Weighted clusters for the spin-1 bilinear-biquadratic model on the Shastry–Sutherland lattice with the diagonals of its squares, J = (1, 1, 1), b = 0.8

Spins 1 sit on the infinite Shastry–Sutherland lattice with the diagonals of its squares. Its 2D cell has four sites (A1 to A4), and A3(0,−1) is A3 shifted by (0,−1) cells. Each cell's 14 bonds form three symmetry classes:
class 1, J₁ = 1: A1–A3, A1–A3(0,−1), A1–A4, A1–A4(−1,0), A2–A3, A2–A3(1,0), A2–A4, A2–A4(0,1) (making a connected net)
class 2, J₂ = 1: A1–A2(−1,0), A3–A4(0,1) (making dimers)
class 3, J₃ = 1: A1–A2, A1–A2(−1,−1), A3–A4, A3–A4(−1,1) (diagonals, making chains)
H = Σ J [Sᵢ·Sⱼ + b (Sᵢ·Sⱼ)²] counts each bond once, with b = 0.8 and ħ = 1. Bound the ground-state energy per site, e.

Bounds are rounded outwards (lower ones down, upper ones up). Gaps and percentages come from the printed numbers.

Let c₁, c₂, c₃ be the means of ⟨S·S⟩ over each class and q₁, q₂, q₃ those of ⟨(S·S)²⟩ over each class. Then e = 2c₁ + 0.5 c₂ + c₃ + 1.6 q₁ + 0.4 q₂ + 0.8 q₃. One bond has S·S = −2, −1, 1 at total spin 0, 1, 2, with levels 1.2, −0.2, 1.8. Term by term, e ≥ −(7/2) × 0.2 = −0.7000.

Any state bounds e from above. These repeat a unit along the given cell vectors, perhaps with commuting or disjoint gates on top, so that interval arithmetic can evaluate them on the infinite lattice.
optimized unit | repeated by | e ≤
four unentangled spins | (1,0) (0,1) | 2.8158
two 10-site clusters | (2,−1) (1,2) | 2.4177
two 10-site clusters joined by six 3-site gates | (2,−3) (1,1) | 2.3772

For Anderson's cluster bound, spread one cell's total couplings, 8 for c₁, 2 for c₂, 4 for c₃, 6.4 for q₁, 1.6 for q₂ and 3.2 for q₃, over the matching terms in a cluster, to make an operator W. Averaged over its symmetry copies, ⟨W⟩ = 4e in the ground state, so e ≥ λ/4 for its lowest eigenvalue λ. The weights can be tuned, and other terms added with weights that cancel over equivalent places, since neither changes that average. These are five of 38 clusters tried with tuned weights, each the best trade-off of bound and simplicity in its size range, except IV, picked as a weaker contrast:
I, a tetrahedron with one of its twelve neighbours: A1, A2, A3, A4, A1(1,0)
II, a tetrahedron with two of its twelve neighbours: A1, A2, A3, A4, A1(1,0), A4(0,1)
III, A1 with its seven neighbours: A1, A2(−1,0), A3, A4(−1,0), A4, A3(0,−1), A2, A2(−1,−1)
IV, a class-2 bond with six of its ten neighbours: A1, A2(−1,0), A3, A4(−1,0), A4, A3(−1,0), A3(0,−1), A4(−1,1)
V, A1 with its seven neighbours and two further sites: A1, A2(−1,0), A3, A4(−1,0), A4, A3(0,−1), A2, A2(−1,−1), A3(−1,0), A4(−1,1)

The table has certified lower bounds on e, with the number of free weights in brackets. The gap is from a row's best bound to the best trial state's energy, relative to 1.3561, that state's depth below the infinite-temperature energy 56/15.
cluster | sites | bonds by class | equal weights | tuned weights | added pair terms | added four-site terms | gap | seconds
I | 5 | 5+1+2 | 1.3179 | 1.5415 (10) | none free | 1.5537 (11) | 61% | <0.1
II | 6 | 6+2+2 | 1.3158 | 1.5914 (14) | 1.6555 (20) | 1.6603 (34) | 53% | 0.3
III | 8 | 10+2+4 | 1.5882 | 1.8756 (12) | 1.8779 (16) | 1.8935 (29) | 36% | 2
IV | 8 | 8+3+4 | 1.2449 | 1.4577 (4) | none free | none free | 68% | 0.4
V | 10 | 12+3+6 | 1.5678 | 1.8818 (18) | 1.8932 (30) | not run | 36% | 23
On III, tuned weights close 36% of the gap from 1.5882, added pair terms 0.29% and added four-site terms 2.0%. The 6 sites of II beat the 8 of IV by 0.2026.

Number the sites of III from 1 to 8. Each row's terms share its weight evenly.
for | terms | equal weight | mean in a ground state of that W | tuned weight
c₁ | 1–3, 1–4 | 1.6 | 0.324 | 2.79
c₁ | 1–5, 1–6 | 1.6 | −0.108 | 2.94
c₁ | 2–3, 2–4 | 1.6 | −0.491 | 0.32
c₁ | 3–7, 4–8 | 1.6 | −0.810 | 0.89
c₁ | 5–7, 6–8 | 1.6 | −0.919 | 1.06
c₂ | 1–2 | 1 | −0.669 | 1.51
c₂ | 5–6 | 1 | −0.400 | 0.49
c₃ | 1–7, 1–8 | 2 | −0.465 | 2.7
c₃ | 3–5, 4–6 | 2 | −0.895 | 1.3
q₁ | 1–3, 1–4 | 1.28 | 1.397 | 2.26
q₁ | 1–5, 1–6 | 1.28 | 1.292 | 2.68
q₁ | 2–3, 2–4 | 1.28 | 1.249 | 0.18
q₁ | 3–7, 4–8 | 1.28 | 1.081 | 0.59
q₁ | 5–7, 6–8 | 1.28 | 1.043 | 0.69
q₂ | 1–2 | 0.8 | 1.159 | 1.19
q₂ | 5–6 | 0.8 | 1.290 | 0.41
q₃ | 1–7, 1–8 | 1.6 | 1.209 | 2.35
q₃ | 3–5, 4–6 | 1.6 | 1.059 | 0.85
Equal weights let c₁ be −0.919 on 5–7 but 0.324 on the equivalent 1–3. Tuning gives these two terms the weights 0.53 and 1.4, and both means become −0.402 in a mixture of the tuned W's lowest states. For total Sᶻ = 0, 1, 2, 3, 4, W's lowest levels are 7.5009, 7.5009, 7.5017, 7.5047, 7.7025, and no other sector goes below the least of them. With these rounded weights, interval Cholesky factorization proves W ≥ 7.5008, so e ≥ 1.8752. The table's 1.8756 comes from a separate certificate, with the weights tuned to seven decimals.

That optimum still tells apart operators that the lattice makes equivalent. Added terms equalize the set below, the best of up to four tried, using one of the four further free weights.
added terms | mean beforehand | weight
(S·S)² on 2–7, 2–8 | 1.214 | −0.08
(S·S)² on 3–6, 4–5 | 1.385 | 0.08
The 18 earlier weights are now 2.78, 2.95, 0.3, 0.9, 1.07, 1.5, 0.5, 2.7, 1.3, 2.29, 2.61, 0.15, 0.59, 0.76, 1.17, 0.43, 2.34, 0.86. With this rounding, W ≥ 7.5091, so e ≥ 1.8772, a gain of 0.002. The table's 1.8779 comes from a separate certificate, with all 16 free weights tuned to seven decimals.

The best lower bound is the table's entry for III with added four-site terms, whose certificate isn't printed. So 1.8935 ≤ e ≤ 2.3772, which is 0.4386 to 0.9223 below the unentangled state's 2.8158.
uncertified mean | optimum of cluster III | best trial state | difference × coefficient in e
c₁ | −0.4232 | −0.2635 | 0.3194
c₂ | −0.5850 | −0.5294 | 0.0278
c₃ | −0.4023 | −0.5451 | −0.1428
q₁ | 1.2203 | 1.1994 | −0.0334
q₂ | 1.2256 | 1.5055 | 0.1120
q₃ | 1.2400 | 1.4907 | 0.2006
The last column adds up to 0.4836, which differs from cluster III's gap of 0.4837 owing to rounding.

Retuning cluster III, without added terms, at other values of b gives these bounds, beside some of its uncertified means:
b | e ≥ | q₁ | q₂ | q₃
0.2 | −0.9543 | 1.26 | 2.03 | 1.88
0.4 | 0.0733 | 1.24 | 1.66 | 1.54
0.6 | 0.9975 | 1.23 | 1.38 | 1.33
1 | 2.7252 | 1.20 | 1.16 | 1.21
1.2 | 3.5513 | 1.20 | 1.09 | 1.16
1.6 | 5.1755 | 1.18 | 1.05 | 1.14
Used as a trial state at another b, the original ground state has energy e + (2q₁ + 0.5 q₂ + q₃)(b − 0.8), which can't be below that row's bound. Since e ≤ 2.3772, b = 0.2 gives 2q₁ + 0.5 q₂ + q₃ ≤ (−0.9543 − 2.3772)/(−0.6) ≤ 5.553.